Counting the bound states of the well 1/(r(1 + r²)²)

In the continuum in three dimensions, H = −∇² + V(r) (ħ = 1, mass ½), with V(r) = −120/(r(1 + r²)²). For E = 0, −90 and −300, limit the number N(ℓ) of levels below E with angular momentum ℓ, and the total Σ(2ℓ + 1)N(ℓ).

Limits and their constants are rounded outwards to the digits shown (lower ones down, upper ones up), before being turned into whole counts. The tables' limits and the percentages come from the printed numbers.

In t = ln r, N(ℓ) counts the levels of −d²/dt² − q below −λ², where λ = ℓ + ½ and q = r²(E − V). At E = 0, q = 120r/(1 + r²)², which peaks at r ≈ 0.58. As q ≤ 38.98 ≤ 6.5², only ℓ ≤ 5 can count (Hardy). Each nodal interval needs its own share of ∫q₊^p dt, where q₊ = max(q, 0) (Bargmann for p = 1, otherwise Glaser–Martin–Grosse–Thirring):
∫q₊ dt = 30π ≈ 94.248, times 1/2, gives N ≤ 47.13/λ
∫q₊² dt = 2400, times 3/16, gives N ≤ 450.0/λ³
∫q₊⁴ dt = 17280000/7 ≈ 2468600, times 945/8192, gives N ≤ 284800/λ⁷
∫√q₊ dt ≈ 24.335, times 2/π, gives N ≤ 15.50, as V is monotonic (Calogero–Cohn)
Solvable wells in t, with y ∝ r^b, give both limits. Morse's c + A(2y − y²) has ⌈(√A − √(λ² − c))/|b| − ½⌉ levels. Pöschl and Teller's c + Ay/(1 + y)² has ⌈(√(A + b²/4) − 2√(λ² − c))/b − ½⌉ levels. A negative count means none. Interval arithmetic proves:
(a) Aimed at ℓ = 4, y = √(r/0.58) allows q ≥ −58.17 + 96(2y − y²), so N ≥ ⌈19.095 − 2√(λ² + 58.17)⌉.
(b) Aimed at ℓ = 0, y = r/0.63 allows q ≥ −0.01 + 38(2y − y²), so N ≥ ⌈5.664 − √(λ² + 0.01)⌉.
(c) Aimed at ℓ = 4, y = (r/0.53)² allows q ≤ 8.59 + 128y/(1 + y)², so N ≤ ⌈5.179 − √(λ² − 8.59)⌉ for λ² > 8.59.
(d) Aimed at ℓ = 0, y = (r/0.48)^(5/4) allows q ≤ 0.09 + 160y/(1 + y)², so N ≤ ⌈9.632 − 8√(λ² − 0.09)/5⌉.
The table has the three integral limits that depend on λ, which are to be rounded down, and the lettered ones, which are to be rounded up. Then come the range that all the limits prove, Calogero and Cohn's included, and the true N from a validated node count.
ℓ | p=1 | p=2 | p=4 | (a) | (b) | (c) | (d) | proved | N
0 | 94.3 | 3600 | 36500000 | 3.80 | 5.15 | none | 8.992 | 6–9 | 7
1 | 31.5 | 134 | 16700 | 3.54 | 4.16 | none | 7.29 | 5–8 | 6
2 | 18.9 | 28.8 | 467 | 3.04 | 3.16 | none | 5.67 | 4–6 | 5
3 | 13.5 | 10.5 | 44.3 | 2.31 | 2.16 | 3.27 | 4.06 | 3–4 | 3
4 | 10.5 | 4.94 | 7.63 | 1.38 | 1.16 | 1.77 | 2.45 | 2 | 2
5 | 8.57 | 2.71 | 1.88 | 0.28 | 0.16 | 0.53 | 0.85 | 1 | 1
The total, 100, is bracketed by 6 + 15 + 20 + 21 + 18 + 11 = 91 and 9 + 24 + 30 + 28 + 18 + 11 = 120. For ℓ ≤ 5, Bargmann alone allows 546, and all the integrals 252. Numerically, as λ rises from ½, N drops at λ ≈ 0.95792, 1.72750, 2.51355, 3.31677, 4.13708, 4.97377 and 5.82577. These have Σλ ≈ 23.45236 and Σλ³ ≈ 449.9776, which are 50% and 99.995% of their Lieb–Thirring limits, 47.13 and 450.0.

At E = −90, q = 120r/(1 + r²)² − 90r², which peaks at r ≈ 0.33 and vanishes at 0.654. As q ≤ 22.41 ≤ 5.5², only ℓ ≤ 4 can count. The integrals are about 42.9882, 637.81, 218710 and 14.402, so N ≤ 21.495/λ, 119.6/λ³, 25230/λ⁷ and 9.17.
(a) Aimed at ℓ = 3, y = r/0.33 allows q ≥ −1.74 + 24(2y − y²), so N ≥ ⌈4.398 − √(λ² + 1.74)⌉.
(b) Aimed at ℓ = 0, y = r/0.3 allows q ≥ −0.1 + 19(2y − y²), so N ≥ ⌈3.858 − √(λ² + 0.1)⌉.
(c) Aimed at ℓ = 3, y = (r/0.29)^(5/2) allows q ≤ 6.76 + 68y/(1 + y)², so N ≤ ⌈2.837 − 4√(λ² − 6.76)/5⌉ for λ² > 6.76.
(d) Aimed at ℓ = 0, y = (r/0.3)^(3/4) allows q ≤ 23(2y − y²), so N ≤ ⌈5.895 − 4λ/3⌉.
ℓ | p=1 | p=2 | p=4 | (a) | (b) | (c) | (d) | proved | N
0 | 42.99 | 957 | 3230000 | 2.98 | 3.26 | none | 5.23 | 4–6 | 4
1 | 14.4 | 35.5 | 1480 | 2.40 | 2.32 | none | 3.90 | 3–4 | 3
2 | 8.60 | 7.66 | 41.4 | 1.57 | 1.33 | none | 2.57 | 2–3 | 2
3 | 6.15 | 2.79 | 3.93 | 0.65 | 0.34 | 0.97 | 1.23 | 1 | 1
4 | 4.78 | 1.32 | 0.68 | −0.30 | −0.66 | −0.10 | −0.10 | 0 | 0
The total, 30, is bracketed by 4 + 9 + 10 + 7 = 30 and 6 + 12 + 15 + 7 = 40.

At E = −300, q = 60r(2/(1 + r²)² − 5r), which peaks at r ≈ 0.17 and vanishes at 0.327. As q ≤ 10.61 ≤ 3.5², only ℓ ≤ 2 can count. The integrals are about 20.648, 145.15, 11147 and 10.028, so N ≤ 10.33/λ, 27.22/λ³, 1286/λ⁷ and 6.39.
(a) Aimed at ℓ = 2, y = r/0.16 allows q ≥ −0.7 + 11(2y − y²), so N ≥ ⌈2.816 − √(λ² + 0.7)⌉.
(b) Aimed at ℓ = 0, y = r/0.14 allows q ≥ −0.04 + 8.7(2y − y²), so N ≥ ⌈2.449 − √(λ² + 0.04)⌉.
(c) Aimed at ℓ = 2, y = r/0.18 allows q ≤ 1.16 + 9.6(2y − y²), so N ≤ ⌈2.599 − √(λ² − 1.16)⌉ for λ² > 1.16.
(d) Aimed at ℓ = 0, y = r/0.2 allows q ≤ 12(2y − y²), so N ≤ ⌈2.965 − λ⌉.
ℓ | p=1 | p=2 | p=4 | (a) | (b) | (c) | (d) | proved | N
0 | 20.7 | 218 | 165000 | 1.84 | 1.91 | none | 2.47 | 2–3 | 3
1 | 6.89 | 8.07 | 75.3 | 1.09 | 0.93 | 1.56 | 1.47 | 2 | 2
2 | 4.14 | 1.75 | 2.11 | 0.17 | −0.06 | 0.35 | 0.47 | 1 | 1
The total, 14, is bracketed by 2 + 6 + 5 = 13 and 3 + 6 + 5 = 14.